Two-electron density-matrix bounds for NaNH with Na–N–H at 90°, (3e, 5o)

The model geometry is Cs, with these bond lengths in Å: Na–N 2.15; N–H 1.04. Angle: H–N–Na 122°. From there the angle Na–N–H is set to 90°. H is the Coulomb Hamiltonian of 3 electrons in the 5 natural orbitals of a ²A″ CASSCF/cc-pVDZ solution, with 8 inner orbitals (7 a′, 1 a″) kept full. This finite model is defined by its integrals in double precision, and its lower bounds say nothing about the continuum.

Orbitals (Cs labels; main atomic weights; outer means beyond the valence shells):
1 (a′): σ(Na–N); N 2p 81%, Na 3s 13%
2 (a″): N 2pπ
3 (a′): σ*(Na–N); Na 3s 48%, N 2p 14%, non-valence 35%
4 (a″): outer N p
5 (a′): outer N d

The determinant Φ with occupations |21000⟩ and unpaired spins up lies at −216.8001 hartree. E is H's lowest doublet eigenvalue, in millihartree (mEh) from there, and −E will be called the correlation energy. How closely does each positivity condition bound E, and what does it forbid?

Energy bounds are rounded outwards (lower ones down, upper ones up). The gaps and percentages that follow come from the printed numbers, and are rounded up where marked ≤ and down where marked ≥.

⟨H⟩ is linear in the one- and two-electron density matrices (the moments), so its minimum under conditions that every state obeys is a lower bound, here certified in interval arithmetic. The minimizing moments are called the optimum. With annihilators a, occupations n = a†a and their total N, ⟨B†B⟩ ≥ 0 for any linear combination B of monomials aa (D), a†a† (Q) or a†a (G). For aaa (T1) or a†aa (T2), the three-electron terms cancel in ⟨B†B + BB†⟩ ≥ 0. With S_z = S = 1/2, the sum rules are ⟨X(N↑ − 2)⟩ = ⟨X(N↓ − 1)⟩ = ⟨XS₊⟩ = 0 for X = 1 or a†a. They fix 1 ↑↑, 2 ↑↓ and 0 ↓↓ electron pairs, and 3, 12 and 6 hole pairs. The 249 distinct moments fill blocks of these sizes.
operators | A′ | A″
D, Q, ΔS_z = 0 | 13 | 12
D, Q, ΔS_z = ±1 | 4 | 6
G, ΔS_z = 0 | 26 | 24
G, ΔS_z = ±1 | 13 | 12
T1, ΔS_z = ±1/2 | 24 | 26
T1, ΔS_z = ±3/2 | 4 | 6
T2, ΔS_z = ±1/2 | 87 | 88
T2, ΔS_z = ±3/2 | 24 | 26

H couples Φ by V = 135 mEh to a function with occupations |01200⟩ that lies Δ = 916 above it, so those two alone reach about Δ/2 − √(V² + Δ²/4) = −19. Full CI (20 ²A″ functions) gives a state Ψ with the leading weights |21000⟩ 0.971, |01200⟩ 0.017, |10110⟩ 0.0087, |11100⟩ 0.0021, |01002⟩ 0.00075 and occupations 1.954, 0.991, 0.044, 0.009, 0.002. Ψ proves E ≤ −34.1279 and is numerically exact, so a lower bound's gap to that is its own slack. Among cheaper upper bounds, CISD (16 functions) gives −33.88, with excitations counted by orbital occupations.

In the ladder, Pauli caps each spin orbital at one electron. An eigenvalue is the least value of a condition's mean square over B with coefficients of norm 1, and the last column has those below −10⁻⁵ of the next two conditions, at each optimum.
conditions | E ≥ | gap | gap over −E | seconds | eigenvalues
D | −77.5 | 43.3721 | 127% | 0.04 | Q −0.31, G −0.41
D+Pauli | −77.5 | 43.3721 | 127% | 0.04 | Q −0.31, G −0.41
DQ | −65.2 | 31.0721 | 91% | 0.04 | G −0.094, T1 −0.094
DG | −34.510 | 0.3821 | 1.1% | 0.07 | T1 −0.00058
DQG | −34.510 | 0.3821 | 1.1% | 0.09 | T1 −0.00058, T2 −0.00074
DQG+T1 | −34.1407 | 0.0128 | 0.038% | 0.2 | T2 −0.00006
DQG+T2 | −34.1280 | 0.0001 | ≤ 0.00030% | 0.5 | –
DQG+T1+T2 | −34.1280 | 0.0001 | ≤ 0.00030% | 0.5 | –

The D+Pauli optimum violates Q, for example on orbitals 1 [σ(Na–N)] and 2 [N 2pπ]. Take B₁ = a†₂↑a†₂↓ and B₂ = a†₁↑a†₁↓.
rounded mean of | Ψ | D+Pauli
B₁†B₁ = (1−n₂↑)(1−n₂↓) = 1 − n₂↑ − n₂↓ + n₂↑n₂↓ | 0.009 | 0.126
B₂†B₂ = (1−n₁↑)(1−n₁↓) = 1 − n₁↑ − n₁↓ + n₁↑n₁↓ | 0.018 | 0.126
B₁†B₂ = a₂↓a₂↑a†₁↑a†₁↓ = a†₁↑a†₁↓a₂↓a₂↑ | 0.000 | −0.431
In the last column the cross term's size exceeds the Cauchy–Schwarz limit √(0.126×0.126) = 0.126. For B = B₁ + B₂, ⟨B†B⟩ = 0.126 + 0.126 − 2×0.431 = −0.610, against 0.027 in Ψ. In all, Q closes 28% of the D+Pauli gap. Imposing this 2×2 block alone gives E ≥ −67.1, or 85% of the gain from Q. All of Q on these 2 orbitals gives E ≥ −67.1, or 85% of that gain.

The DQ optimum violates G, for example on orbitals 1 [σ(Na–N)], 2 [N 2pπ], 3 [σ*(Na–N)] and 4 [outer N p]. Take B₁ = a†₄↑a₂↑, B₂ = a†₃↓a₁↓ and B₃ = a†₁↑a₃↑.
rounded mean of | Ψ | DQ
B₁†B₁ = n₂↑(1−n₄↑) = n₂↑ − n₂↑n₄↑ | 0.990 | 0.963
B₂†B₂ = n₁↓(1−n₃↓) = n₁↓ − n₁↓n₃↓ | 0.975 | 0.961
B₃†B₃ = (1−n₁↑)n₃↑ = n₃↑ − n₁↑n₃↑ | 0.020 | 0.036
B₁†B₂ = a†₂↑a₄↑a†₃↓a₁↓ = −a†₂↑a†₃↓a₄↑a₁↓ | −0.007 | 0.000
B₁†B₃ = a†₂↑a₄↑a†₁↑a₃↑ = a†₁↑a†₂↑a₄↑a₃↑ | 0.055 | 0.185
B₂†B₃ = a†₁↓a₃↓a†₁↑a₃↑ = a†₁↑a†₁↓a₃↓a₃↑ | −0.127 | −0.186
For B = B₁ − B₂ − 4B₃, the last column gives ⟨B†B⟩ = 0.963 + 0.961 + 16×0.036 − 2×0.000 − 8×0.185 − 8×0.186 = −0.468, against 0.843 in Ψ. In all, G closes 99% of the DQ gap. Imposing this 3×3 block alone gives E ≥ −55.3, or 32% of the gain from G. All of G on these 4 orbitals gives E ≥ −35.468, or 97% of that gain.

Q adds next to nothing to DG.

The DQG optimum violates T1, for example on orbitals 1 [σ(Na–N)], 2 [N 2pπ], 3 [σ*(Na–N)] and 4 [outer N p]. Take B₁ = a₄↑a₃↓a₃↑, B₂ = a₃↑a₂↑a₁↓ and B₃ = a₃↓a₂↑a₁↑ (braces are anticommutators).
rounded mean of | Ψ | DQG
{B₁†, B₁} = n₃↑n₃↓n₄↑ + (1−n₃↑)(1−n₃↓)(1−n₄↑) = 1 − n₃↑ − n₃↓ − n₄↑ + n₃↑n₃↓ + n₃↑n₄↑ + n₃↓n₄↑ | 0.97226 | 0.97178
{B₂†, B₂} = n₁↓n₂↑n₃↑ + (1−n₁↓)(1−n₂↑)(1−n₃↑) | 0.00564 | 0.00578
{B₃†, B₃} = n₁↑n₂↑n₃↓ + (1−n₁↑)(1−n₂↑)(1−n₃↓) | 0.00351 | 0.00362
{B₁†, B₂} = [n₃↑ + (1−n₃↑)]a†₃↓a†₄↑a₂↑a₁↓ = a†₃↓a†₄↑a₂↑a₁↓ | 0.07175 | 0.07423
{B₁†, B₃} = −[n₃↓ + (1−n₃↓)]a†₃↑a†₄↑a₂↑a₁↑ = −a†₃↑a†₄↑a₂↑a₁↑ | −0.05453 | −0.05745
{B₂†, B₃} = [n₂↑ + (1−n₂↑)]a†₁↓a†₃↑a₃↓a₁↑ = a†₁↓a†₃↑a₃↓a₁↑ | −0.00369 | −0.00376
For B = B₁ − 7B₂ + 6B₃, the last column gives ⟨B†B + BB†⟩ = 0.97178 + 49×0.00578 + 36×0.00362 − 14×0.07423 − 12×0.05745 + 84×0.00376 = −0.02746, against 0.02608 in Ψ. In all, T1 closes 97% of the DQG gap. Imposing this 3×3 block alone gives E ≥ −34.385, or 34% of the gain from T1. All of T1 on these 4 orbitals gives E ≥ −34.2877, or 60% of that gain.

The DQG optimum violates T2, for example on orbitals 1 [σ(Na–N)], 2 [N 2pπ], 3 [σ*(Na–N)] and 4 [outer N p]. Take B₁ = a†₃↓a₂↑a₁↑, B₂ = a†₁↓a₄↑a₁↑ and B₃ = a†₃↓a₄↑a₃↑.
rounded mean of | Ψ | DQG
{B₁†, B₁} = n₁↑n₂↑(1−n₃↓) + (1−n₁↑)(1−n₂↑)n₃↓ = n₃↓ + n₁↑n₂↑ − n₁↑n₃↓ − n₂↑n₃↓ | 0.9715 | 0.9710
{B₂†, B₂} = n₁↑(1−n₁↓)n₄↑ + (1−n₁↑)n₁↓(1−n₄↑) | 0.0056 | 0.0057
{B₃†, B₃} = n₃↑(1−n₃↓)n₄↑ + (1−n₃↑)n₃↓(1−n₄↑) | 0.0035 | 0.0035
{B₁†, B₂} = −[n₁↑ + (1−n₁↑)]a†₁↓a†₂↑a₄↑a₃↓ = −a†₁↓a†₂↑a₄↑a₃↓ | −0.0718 | −0.0742
{B₁†, B₃} = [(1−n₃↓) + n₃↓]a†₁↑a†₂↑a₄↑a₃↑ = a†₁↑a†₂↑a₄↑a₃↑ | 0.0545 | 0.0574
{B₂†, B₃} = [n₄↑ + (1−n₄↑)]a†₁↑a†₃↓a₃↑a₁↓ = a†₁↑a†₃↓a₃↑a₁↓ | −0.0037 | −0.0038
For B = B₁ + 7B₂ − 7B₃, the last column gives ⟨B†B + BB†⟩ = 0.9710 + 49×0.0057 + 49×0.0035 − 14×0.0742 − 14×0.0574 + 98×0.0038 = −0.0482, against 0.0118 in Ψ. In all, T2 closes 99.97% of the DQG gap. Imposing this 3×3 block alone gives E ≥ −34.3241, or 49% of the gain from T2. All of T2 on these 4 orbitals gives E ≥ −34.1373, or 98% of that gain.

The DQG+T1 optimum violates T2, for example on orbitals 1 [σ(Na–N)], 2 [N 2pπ], 4 [outer N p] and 5 [outer N d]. Take B₁ = a†₁↓a₅↑a₄↑, B₂ = a†₅↓a₅↑a₄↑ and B₃ = a†₅↓a₅↑a₂↑.
rounded mean of | Ψ | DQG+T1
{B₁†, B₁} = (1−n₁↓)n₄↑n₅↑ + n₁↓(1−n₄↑)(1−n₅↑) = n₁↓ − n₁↓n₄↑ − n₁↓n₅↑ + n₄↑n₅↑ | 0.971648 | 0.971433
{B₂†, B₂} = n₄↑n₅↑(1−n₅↓) + (1−n₄↑)(1−n₅↑)n₅↓ | 0.000043 | 0.000065
{B₃†, B₃} = n₂↑n₅↑(1−n₅↓) + (1−n₂↑)(1−n₅↑)n₅↓ | 0.000051 | 0.000035
{B₁†, B₂} = −[n₄↑n₅↑ − (1−n₄↑)(1−n₅↑)]a†₅↓a₁↓ = (1 − n₄↑ − n₅↑)a†₅↓a₁↓ | −0.002213 | −0.002213
{B₁†, B₃} = [n₅↑ + (1−n₅↑)]a†₄↑a†₅↓a₂↑a₁↓ = a†₄↑a†₅↓a₂↑a₁↓ | 0.005764 | 0.005765
{B₂†, B₃} = [n₅↑(1−n₅↓) − (1−n₅↑)n₅↓]a†₄↑a₂↑ = (n₅↑ − n₅↓)a†₄↑a₂↑ | −0.000027 | −0.000045
For B = B₁ − 59B₂ − 134B₃, the last column gives ⟨B†B + BB†⟩ = 0.971433 + 3481×0.000065 + 17956×0.000035 + 118×0.002213 − 268×0.005765 − 15812×0.000045 = −0.169268, against 0.326545 in Ψ. In all, T2 closes 99.2% of the DQG+T1 gap. Imposing this 3×3 block alone gains next to nothing. All of T2 on these 4 orbitals gives E ≥ −34.1379, or 22% of the gain from T2.

The optima's moments, here and above, are uncertified. In this selection, n with no arrow counts both spins, and S is an orbital's spin.
rounded mean of | Ψ | DQG+T1+T2 | DQG+T1 | DQG | DQ
n₁ | 1.954 | 1.954 | 1.953 | 1.952 | 1.925
n₂ | 0.991 | 0.991 | 0.991 | 0.991 | 0.965
n₃ | 0.044 | 0.044 | 0.044 | 0.045 | 0.072
n₄ | 0.009 | 0.009 | 0.009 | 0.010 | 0.036
n₅ | 0.002 | 0.002 | 0.002 | 0.002 | 0.002
a†₃↑a†₃↓a₁↓a₁↑ | −0.127 | −0.127 | −0.127 | −0.129 | −0.186
a†₅↑a†₅↓a₁↓a₁↑ | −0.027 | −0.027 | −0.027 | −0.027 | −0.029
a†₄↑a†₄↓a₁↓a₁↑ | −0.011 | −0.011 | −0.011 | −0.011 | −0.012
S₁·S₃ | −0.006 | −0.006 | −0.006 | −0.006 | 0.000

So −34.1280 ≤ E ≤ −34.1279. CISD provably holds at least 33.88/34.510 ≥ 98.1% of the correlation energy by DQG, and 33.88/34.1280 ≥ 99.2% by DQG+T1+T2.